Completing the square for a cubic potential on the line

(a) A particle on the line has H = −d²/dx² + V with V = |x|³ + x²/2 − |x|/4 (ħ²/2m = 1). E₀ is its lowest energy among odd states. Bound E₀ from below by factorizing H, and from above by a trial state.
(b) As in (a), with V = |x|³ + x²/2 − |x|.
(c) As in (a), with V = |x|³ + x²/2 − 4|x|.

Bounds are rounded outwards (lower ones down, upper ones up). Gaps, and the percentages by which bounds miss, come from the rounded numbers as printed.

(a) Writing ψ = xf(|x|) makes f a radial function in 3 dimensions, with ∇²f = f″ + 2f′/x and weight x². Below, x stands for |x|.

For real W(x), integrating ‖f′ + Wf‖² by parts gives H = A†A + U, with A = d/dx + W and U = V + div W − W², where div W = W′ + 2W/x (it is enough to treat f that vanish near x = 0). As A†A ≥ 0, E₀ ≥ inf U, and a number lies under U if the difference can be written with no negative term.

With W = ax, U = x³ + (1/2 − a²)x² − x/4 + 3a, and inf U is largest near a = 1.39. For W = 4x/3,
  div W = 4 and W² = 16x²/9
  U = x³ − 23x²/18 − x/4 + 4
  U − 173/50 = x³ − 23x²/18 − x/4 + 27/50 = (x − 9/10)²(x + 11/90) + (2/5)(x − 21/20)² ≥ 0
so E₀ ≥ 173/50 = 3.46.

With W = kx + b + a/x, U = x³ + (1/2 − k²)x² − (2bk + 1/4)x − 2ak − b² + 3k + (2b − 2ab)/x + (a − a²)/x², and inf U is largest near a = 0.0880, b = −0.308 and k = 1.64. For W = 8x/5 − 7/25 + 2/(25x),
  div W = 24/5 − 14/(25x) + 2/(25x²) and W² = 64x²/25 − 112x/125 + 209/625 − 28/(625x) + 4/(625x²)
  U = x³ − 103x²/50 + 323x/500 + 2791/625 − 322/(625x) + 46/(625x²)
  x²(U − 43/12) = x⁵ − 103x⁴/50 + 323x³/500 + 6617x²/7500 − 322x/625 + 46/625 = (x − 3/10)²[x(x − 1)² + (27/50)(x − 11/9)² + 1/90] + 7x²/1800 + 8x/1875 ≥ 0
so E₀ ≥ 43/12 > 3.583.

Upper bound. The mean energy of any trial state is at least E₀. The state f = e^(−a²x²/2) has ⟨xⁿ⁺²⟩/⟨xⁿ⟩ = (n + 3)/(2a²) and ⟨x⟩ = 2/(√π·a), and kinetic energy 3a²/2. So ⟨H⟩ = 3a²/2 + 4/(√π·a³) + 3/(4a²) − 1/(2√π·a), which has a minimum near a = 1.22, and a = 11/9 gives E₀ ≤ 121/54 + 2916/(1331√π) + 243/484 − 9/(22√π) < 3.749.

So 3.583 ≤ E₀ ≤ 3.749, a gap of 4.4% of the height above the bottom of the well (3.76). Numerically (uncertified) E₀ ≈ 3.7383. On the same scale the lower bounds 3.460 and 3.583 miss it by 7.4% and 4.1%, and the upper by 0.28%. In the numerical state, and for the last W, ⟨A†A⟩ makes up 7% of E₀ − 43/12 and ⟨U − 43/12⟩ the other 93%.

(b) With W = ax, U = x³ + (1/2 − a²)x² − x + 3a, and inf U is largest near a = 1.29. For W = 4x/3,
  div W = 4 and W² = 16x²/9
  U = x³ − 23x²/18 − x + 4
  U − 8/3 = x³ − 23x²/18 − x + 4/3 = x(x − 7/6)² + (19/18)(x − 85/76)² + 71/5472 ≥ 0
so E₀ ≥ 8/3 > 2.666.

With W = kx + b + a/x, U = x³ + (1/2 − k²)x² − (2bk + 1)x − 2ak − b² + 3k + (2b − 2ab)/x + (a − a²)/x², and inf U is largest near a = 0.127, b = −0.444 and k = 1.62. For W = 13x/8 − 7/16 + 1/(8x),
  div W = 39/8 − 7/(8x) + 1/(8x²) and W² = 169x²/64 − 91x/64 + 153/256 − 7/(64x) + 1/(64x²)
  U = x³ − 137x²/64 + 27x/64 + 1095/256 − 49/(64x) + 7/(64x²)
  x²(U − 57/20) = x⁵ − 137x⁴/64 + 27x³/64 + 1827x²/1280 − 49x/64 + 7/64 = (x − 3/10)²[(x − 6/5)²(x + 53/64) + (9/320)(x − 4/5)² + x²/320] + 7x/500 + 43/100000 ≥ 0
so E₀ ≥ 57/20 = 2.85.

Upper bound. The state f = e^(−a²x²/2) has ⟨xⁿ⁺²⟩/⟨xⁿ⟩ = (n + 3)/(2a²) and ⟨x⟩ = 2/(√π·a), and kinetic energy 3a²/2. So ⟨H⟩ = 3a²/2 + 4/(√π·a³) + 3/(4a²) − 2/(√π·a), which has a minimum near a = 1.18, and a = 6/5 gives E₀ ≤ 54/25 + 125/(54√π) + 25/48 − 5/(3√π) < 3.047.

So 2.850 ≤ E₀ ≤ 3.047, a gap of 6.0% of the height above the bottom of the well (3.29). Numerically (uncertified) E₀ ≈ 3.0275. On the same scale the lower bounds 2.666 and 2.850 miss it by 11% and 5.4%, and the upper by 0.59%. In the numerical state, and for the last W, ⟨A†A⟩ makes up 7% of E₀ − 57/20 and ⟨U − 57/20⟩ the other 93%.

(c) With W = ax, U = x³ + (1/2 − a²)x² − 4x + 3a, and inf U is largest near a = 0.921. For W = x,
  div W = 3 and W² = x²
  U = x³ − x²/2 − 4x + 3
  U + 23/27 = x³ − x²/2 − 4x + 104/27 = (x − 4/3)²(x + 13/6) ≥ 0
so E₀ ≥ −23/27 > −0.86.

With W = kx + b + a/x, U = x³ + (1/2 − k²)x² − (2bk + 4)x − 2ak − b² + 3k + (2b − 2ab)/x + (a − a²)/x², and inf U is largest near a = 0.389, b = −1.24 and k = 1.68. For W = 7x/4 − 21/16 + 7/(16x),
  div W = 21/4 − 21/(8x) + 7/(16x²) and W² = 49x²/16 − 147x/32 + 833/256 − 147/(128x) + 49/(256x²)
  U = x³ − 41x²/16 + 19x/32 + 511/256 − 189/(128x) + 63/(256x²)
  x²(U + 5/12) = x⁵ − 41x⁴/16 + 19x³/32 + 1853x²/768 − 189x/128 + 63/256 = (x − 1/3)²[x(x − 3/2)² + (53/48)(x − 291/212)² + 1015/45792] + 31x/2592 + 97/7776 ≥ 0
so E₀ ≥ −5/12 > −0.42.

Upper bound. The state f = e^(−a²x²/2) has ⟨xⁿ⁺²⟩/⟨xⁿ⟩ = (n + 3)/(2a²) and ⟨x⟩ = 2/(√π·a), and kinetic energy 3a²/2. So ⟨H⟩ = 3a²/2 + 4/(√π·a³) + 3/(4a²) − 8/(√π·a), which has a minimum near a = 1.03, and a = 1 gives E₀ ≤ 3/2 + 4/√π + 3/4 − 8/√π = 9/4 − 4/√π < −0.006.

So −0.42 ≤ E₀ ≤ −0.006, a gap of 17% of the height above the bottom of the well (2.39). Numerically (uncertified) E₀ ≈ −0.108. On the same scale the lower bounds −0.86 and −0.42 miss it by 31% and 13%, and the upper by 4.3%. In the numerical state, and for the last W, ⟨A†A⟩ makes up 19% of E₀ + 5/12 and ⟨U + 5/12⟩ the other 81%.